How low can the lattice energy of rigid-ion CaGeF₆ be, over all crystal structures?

Ions are modelled as classical hard spheres with central point charges: Ca²⁺ of radius 1 Å, Ge⁴⁺ of radius 0.5 Å and F⁻ of radius 1.35 Å. Two ions that don't overlap have the energy Z_i Z_j/r, with r in Å, so the unit is e²/(4πε₀ Å), about 14.4 eV. The radii only define a model, which needn't reproduce a real compound. Bound E₀, the infimum of the Ewald energy per formula unit over all periodic arrangements with the composition CaGeF₆, at any density and with any cell.

Bounds are rounded outwards (lower ones down, upper ones up), and the separate crystals' energies up. Gaps come from the printed bounds, as does the final percentage saved, which is rounded up.

Onsager spreads each charge over its ion's surface. By Newton's theorem no pair energy changes, and the total with the self-energies Z²/(2R) is a nonnegative field energy. So E₀ ≥ −(4/1 + 16/0.5 + 6/1.35)/2 ≈ −(4 + 32 + 4.4444)/2 ≥ −20.3. Shells of like sign may overlap, since that only lowers their repulsion. So the cations' shells can grow by δ if the anions' shrink by δ. The best δ solves 4/(1 + δ)² + 16/(0.5 + δ)² = 6/(1.35 − δ)², and δ = 0.67 gives E₀ ≥ −(4/1.67 + 16/1.17 + 6/0.68)/2 ≈ −(2.3952 + 13.6752 + 8.8235)/2 ≥ −12.45.

The contact distances are Ca–Ca 2, Ca–Ge 1.5, Ca–F 2.35, Ge–Ge 1, Ge–F 1.85, F–F 2.7, and the radius ratios are 0.74 and 0.37. Each structure type (or its antitype) below has its free parameters tuned within a range and is shrunk until ions touch. Only the nearest shells are listed.
type | F around Ca | F around Ge | touching, to 0.5% | volume (Å³) | E, at most
NaSbF₆ | 6 at 2.35, 24 at 4.67 | 6 at 1.91, 24 at 4.87 | Ca–F, F–F | 155 | −9.375
The first is Fm-3m with a = 8.523, Ca at (1/2, 1/2, 1/2), Ge at (0, 0, 0), F at (0.224, 0, 0). Separate crystals, CaF₂ (fluorite type, −2.144) + GeF₄ (SnF₄ type, −7.267), give −9.411, which is lower.
The NaSbF₆ type lies 3.075 above the better smearing bound. No shells overlap in it, so all of that is field energy.

More generally, replace each pair energy by a smooth h_ij(r) that is no larger beyond contact. If the matrix of Fourier transforms ĥ_ij(k) is positive semidefinite, the sum of h over all pairs and self-pairs is a sum of squares over k, so E₀ ≥ −[h_CaCa(0) + h_GeGe(0) + 6h_FF(0)]/2. A semidefinite program takes h_ij as a Gaussian-smoothed pair energy plus a polynomial in r² times a Gaussian, and interval arithmetic verifies it. Its dual is the relaxed optimum, a set of neighbour shells (uncertified, and counted only above 0.02 neighbours) that no crystal need have. Gaps are relative to the best lattice energy found.
method | F touching Ca | F touching Ge | h_CaCa(0), h_GeGe(0), h_FF(0) | lower bound | gap | seconds (per Gaussian width)
ionic radii | – | – | 4.000, 32.000, 0.741 | −20.3 | 116% | –
shifted radii | – | – | 2.395, 13.675, 1.471 | −12.45 | 32% | –
degree 3 | 0.7 | 9.49 | 1.9095, 9.7698, 1.4754 | −10.266 | 9.1% | 1.2
degree 7 | 3.82 | 8.13 | 1.87256, 9.73343, 1.42101 | −10.067 | 7.0% | 1.9
degree 15 | 3.91 | 8.04 | 1.86441, 9.72353, 1.41704 | −10.046 | 6.7% | 3.8
degree 23 | 3.91 | 8.03 | 1.864, 9.723, 1.417 | −10.045 | 6.7% | 9.1
So −10.045 ≤ E₀ ≤ −9.411.

nearest shells | relaxed optimum | NaSbF₆ type
Ca around Ca | 0.71 at 5.74, 9.28 at 7.88 | 12 at 6.03, 6 at 8.52
Ge around Ca | 3.08 at 4.19, 2.96 at 5.19 | 6 at 4.26, 8 at 7.38
F around Ca | 3.91 at 2.35, 13.7 at 4.38 | 6 at 2.35, 24 at 4.67
Ge around Ge | 5.87 at 3.70, 7.98 at 4.65 | 12 at 6.03, 6 at 8.52
F around Ge | 8.03 at 1.85, 34 at 3.89 | 6 at 1.91, 24 at 4.87
F around F | 11.9 at 2.70, 15 at 4.14 | 4 at 2.70, 4 at 3.33
Without the hard cores between like charges, the bound falls to −11.22, and the optimum has F–F pairs at 1.81.

So forming CaGeF₆ from the separate crystals above can save at most 6.8% of their lattice energy.